Weighted cluster bounds for the Kondo–Heisenberg model on the triangular lattice at n = 8/5

Spin-½ electrons move on an infinite two-dimensional lattice. Each site i also has a localized spin ½, labelled i′. The bond vectors, in the lattice basis, are (1,0), (0,1), (1,1). Each site has six bonds.

  H = Σ_bonds [−t T_ij + J′ S_i′·S_j′] + Σ_sites J_K S_i·S_i′,

with T_ij = Σ_σ (c†_iσ c_jσ + h.c.), n_i = n_i↑ + n_i↓ and S_i the spin at i. Here t = 1, J′ = 0.5 and J_K = −2. There are n = 8/5 electrons per site, and e is the ground-state energy per site. How well do clusters of 2 to 5 sites bound e from below?

Bounds are rounded outwards (lower ones down, upper ones up), and levels are rounded down unless marked “about”. Unless stated otherwise, gaps and percentages come from the printed numbers.

Single bonds. Sharing each site's terms equally among its bonds writes H as a sum of two-site operators h.
  3 per cell: h = −T_12 + 0.5 S_1′·S_2′ − (1/3)(S_1·S_1′ + S_2·S_2′). With N = 0 to 4 electrons the lowest levels are −0.375, −1/24 − (1/12)√259 ≥ −1.3828, −2.3897, −1/24 − (1/12)√259 ≥ −1.3828 and −0.375.
A bond holds N = 16/5 on average, and the cheapest mixture has N = 3 and 4, with weights 4/5 and 1/5, so e ≥ 3 × [4/5 × (−1.3828) + 1/5 × (−0.375)] ≥ −3.5438.

Upper bounds come from trial states. Uncorrelated sites, filled at random so as to minimize just the on-site terms, have energy −0.2. A Fermi sea among frozen local spins (hardly any net spin) gives e ≤ −1.2342. Separate strips holding 11/15 of the bonds, in matrix-product states of bond dimension 50, give e ≤ −1.1498. A gap is the distance from a lower bound to −1.2342, relative to the energy −0.2 + 1.2342 = 1.0342 gained over the uncorrelated sites.

Anderson's clusters. Averaging a ground state over the lattice's symmetries keeps its energy and gives equivalent terms equal means. So if a cluster operator h has the same total coefficient, for each type of term, as one cell of H − μ Σ n_i, then e − 1.6μ = ⟨h⟩, which is at least the lowest level λ of h over all sectors of particle number and Sᶻ. Each bound has its own best μ, and a cluster's means refer to a mixture of the lowest states of h with the right density. The table gives the lower bound on e when each total is shared equally, and when the shares are optimized. Sites are named by position, so 10 is the site at (1,0).
row | sites | shape | bonds | largest sector | equal weights | optimized | gap | seconds
(a) | 00 01 11 | triangle | 3 | 56 | −1.7479 | −1.7479 | 50% | <0.1
(b) | 00 01 10 11 | two triangles | 5 | 346 | −2.0606 | −1.6951 | 45% | 0.4
(c) | 00 01 02 11 12 | three triangles | 7 | 2252 | −1.8560 | −1.6704 | 42% | 3
With equal weights (b) and (c) each lose to some smaller cluster. Optimized, (b) with 4 sites beats every equal-weight row.

Number the sites as listed, from 1. Row (b) has bonds 12 13 14 24 34. Its optimized weights, at μ = 3.15, round to
  h = −2(T_12 + T_13 + T_24 + T_34)/4 − T_14 − 1.17(S_1·S_1′ + S_4·S_4′)/2 − 0.83(S_2·S_2′ + S_3·S_3′)/2 + (S_1′·S_2′ + S_1′·S_3′ + S_2′·S_4′ + S_3′·S_4′)/4 + 0.5 S_1′·S_4′ − 2.08(n_1 + n_4)/2 − 1.07(n_2 + n_3)/2.
With 0, 1, 2, … electrons the lowest levels are about −0.38, −2.97, −5.49, −6.12, −6.61, −6.695, −6.735, −6.736, −6.68. The proved minimum gives e ≥ −6.7358 + 3.15 × 1.6 = −1.6958. A separate certificate, not shown, has less rounded coefficients, and its own minimum over all particle numbers gives −1.6951.

Row (c) has bonds 12 14 23 24 25 35 45. In its certificate, at μ = 3.09, h is the sum over rows of the coefficient times the average of the operators.
operators | equal share | mean at equal shares (uncertified) | optimized coefficient, rounded
T_ij, total −3:
  T_12, T_23 | 2/7 | 0.07 | −0.66
  T_14, T_35 | 2/7 | 0.82 | −0.66
  T_24, T_25 | 2/7 | 0.05 | −1.33
  T_45 | 1/7 | 1.31 | −0.35
S_i·S_i′, total −2:
  S_1·S_1′, S_3·S_3′ | 2/5 | 0.04 | −0.48
  S_2·S_2′ | 1/5 | 0.01 | −0.6
  S_4·S_4′, S_5·S_5′ | 2/5 | 0.07 | −0.92
S_i′·S_j′, total 1.5:
  S_1′·S_2′, S_2′·S_3′ | 2/7 | −0.39 | 0.35
  S_1′·S_4′, S_3′·S_5′ | 2/7 | −0.21 | 0.26
  S_2′·S_4′, S_2′·S_5′ | 2/7 | −0.07 | 0.71
  S_4′·S_5′ | 1/7 | −0.56 | 0.18
n_i, total −3.09:
  n_1, n_3 | 2/5 | 1.72 | −0.67
  n_2 | 1/5 | 1.94 | −1.03
  n_4, n_5 | 2/5 | 1.32 | −1.39
The levels are about −0.38, −2.57, −4.71, −5.43, −6.08, −6.33, −6.54, −6.611, −6.615, −6.612, −6.56. The proved minimum gives e ≥ −6.6152 + 3.09 × 1.6 = −1.6712. A separate certificate with less rounded coefficients gives −1.6704. Equal weights let ⟨T_45⟩ exceed ⟨T_24⟩ by 1.26, and the optimum brings both to about 0.40.

Reweighting (c) gains 0.1856, or 30% of its gap at equal weights. By the unrounded bounds of separate runs, reweighting only T_ij gives 49% of that gain, only S_i·S_i′ with S_i′·S_j′ gives 25% and only n_i gives 20%. Reweighting all but T_ij gives 39%, all but S_i·S_i′ with S_i′·S_j′ gives 74% and all but n_i gives 76%.

The gap 0.4362 of (c) splits among the terms of H by the difference of their uncertified means:
term | coefficient per site | mean in the bound | in the best trial state | part of the gap
T_ij | −3 | 0.3956 | 0.3245 | 0.213
S_i·S_i′ | −2 | 0.0642 | 0.0366 | 0.055
S_i′·S_j′ | 1.5 | −0.2367 | −0.1250 | 0.168

Result: −1.6704 ≤ e ≤ −1.2342, a gap of 42%. The lower bound comes from the separate certificate for row (c).